Slowest relaxation of a stirred mixture of 3 species

N particles react by
2A ⇌ 2B, k = 4 forward, 1 back
A + C ⇌ B + C, k = 2 forward, 1 back
A + C ⇌ 2C, k = 3 forward, 1 back
at rates k·nn′/N, or k·n(n − 1)/N for like reactants. Bound the master equation's least nonzero decay rate Δ, over all compositions, as N → ∞.

All bounds are rounded outwards (lower ones down, upper ones up). The percentage width comes from the printed bounds.

Write dp/dt = −Hp/N. Detailed balance holds at A:B:C = 1:2:3, so H is similar to a sum of positive terms hᵢⱼ, one for each pair of particles. Two particles: H = [[8,−2], [−8,2]] on AA,BB; H = [[5,−1,−2], [−2,1,0], [−3,0,2]] on AC,BC,CC; and H = 0 on any other pair. So a pair term has norm 10.

Upper bounds. The fractions obey a′ = −8a² − 5ac + 2b² + bc + c², b′ = 8a² + 2ac − 2b² − bc, c′ = 3ac − c². Near an equilibrium, linear observables are eigenfunctions up to an error of order 1/√N, so each nonzero eigenvalue x of the linearized dynamics is at least Δ. Among the species present, its matrix is minus the Jacobian. For absent species it is instead minus the rate matrix of one such particle in that background, which counts as lost when a reaction leaves two of them. For example, by composition A:B:C,
1:2:0 has [[16,−8,0], [−16,8,0], [0,0,3]]/3, x(x − 1)(x − 8) = 0, so Δ ≤ 1.
1:2:3 has [[31,−11,−3], [−22,11,0], [−9,0,3]]/6, x(2x² − 15x + 11) = 0, so Δ ≤ (15 − √137)/4 ≤ 0.8239.

Lower bounds. H² sums products of pair terms that coincide (≥ 0), share one particle (T) or are disjoint (R ≥ 0). If T + tR ≥ κH for n particles and some fixed t, averaging over the n-subsets of N particles gives T + tR(n − 3)/(N − 3) ≥ κH(N − 2)/(n − 2). For large N the left side is at most H², so Δ ≥ κ/(n − 2). For n = 3, κ is the least generalized eigenvalue away from the zero mode. On the classes of connected states on which H acts:
AAA,ABB: H = [[24,−2], [−24,2]], T = [[384,−32], [−384,32]], κ = 16
AAB,BBB: H = [[8,−6], [−8,6]], T = [[32,−24], [−32,24]], κ = 4
AAC,ABC,ACC,BBC,BCC,CCC: H = [[18,−1,−2,−2,0,0], [−4,6,0,−2,−2,0], [−6,0,12,0,−2,−6], [−8,−2,0,4,0,0], [0,−3,−4,0,4,0], [0,0,−6,0,0,6]], T = [[210,−14,−46,−22,6,12], [−56,14,12,0,−6,0], [−138,9,124,12,−20,−66], [−88,0,16,10,0,0], [36,−9,−40,0,14,12], [36,0,−66,0,6,42]], 22κ⁵ − 521κ⁴ + 3398κ³ − 4342κ² − 10782κ + 17889 = 0, κ = −1.750
That proves nothing.
For n = 4, t = 1, κ is the least generalized eigenvalue away from the zero mode. On the classes of connected states on which H acts:
AAAA,AABB,BBBB: H = [[48,−2,0], [−48,10,−12], [0,−8,12]], T + R = [[1920,−96,24], [−2304,192,−144], [384,−96,120]], κ² − 50κ + 384 = 0, κ = 25 − √241
AAAB,ABBB: H = [[24,−6], [−24,6]], T + R = [[480,−120], [−480,120]], κ = 20
the 10 states connected to AAAC: κ = −1.709
That proves nothing.

Lower bounds on Δ as n grows. Knabe's version uses only the n-particle gap ε and the pair term's norm, and the other columns are κ/(n − 2):
n | largest matrix | gap ε of H ≥ | Knabe (ε − 10)/(n − 2) | t = 0 | t = 1 | t = 100 | seconds
3 | 6 | 2.277 | none | fails (≈ −1.8) | fails (≈ −1.8) | fails (≈ −1.8) | 0.01
4 | 10 | 2.78 | none | fails (≈ −0.93) | fails (≈ −0.85) | fails (≈ −0.58) | 0.01
5 | 15 | 3.187 | none | fails (≈ −0.60) | fails (≈ −0.49) | fails (≈ −0.13) | 0.02
7 | 28 | 4.048 | none | fails (≈ −0.29) | fails (≈ −0.14) | 0.354 | 0.02
10 | 55 | 5.688 | none | fails (≈ −0.11) | 0.109 | 0.677 | 0.03
15 | 120 | 9.391 | none | fails (≈ −0.0033) | 0.352 | 0.804 | 0.07
25 | 325 | 18.26 | 0.359 | 0.0715 | 0.590 | 0.8171 | 0.7

So 0.8171 ≤ Δ ≤ 0.8239, a width of 0.83% of the upper bound. A worst state (uncertified) at n = 25, t = 100 has mean composition 16:34:50%, against 17:33:50% for the best equilibrium above.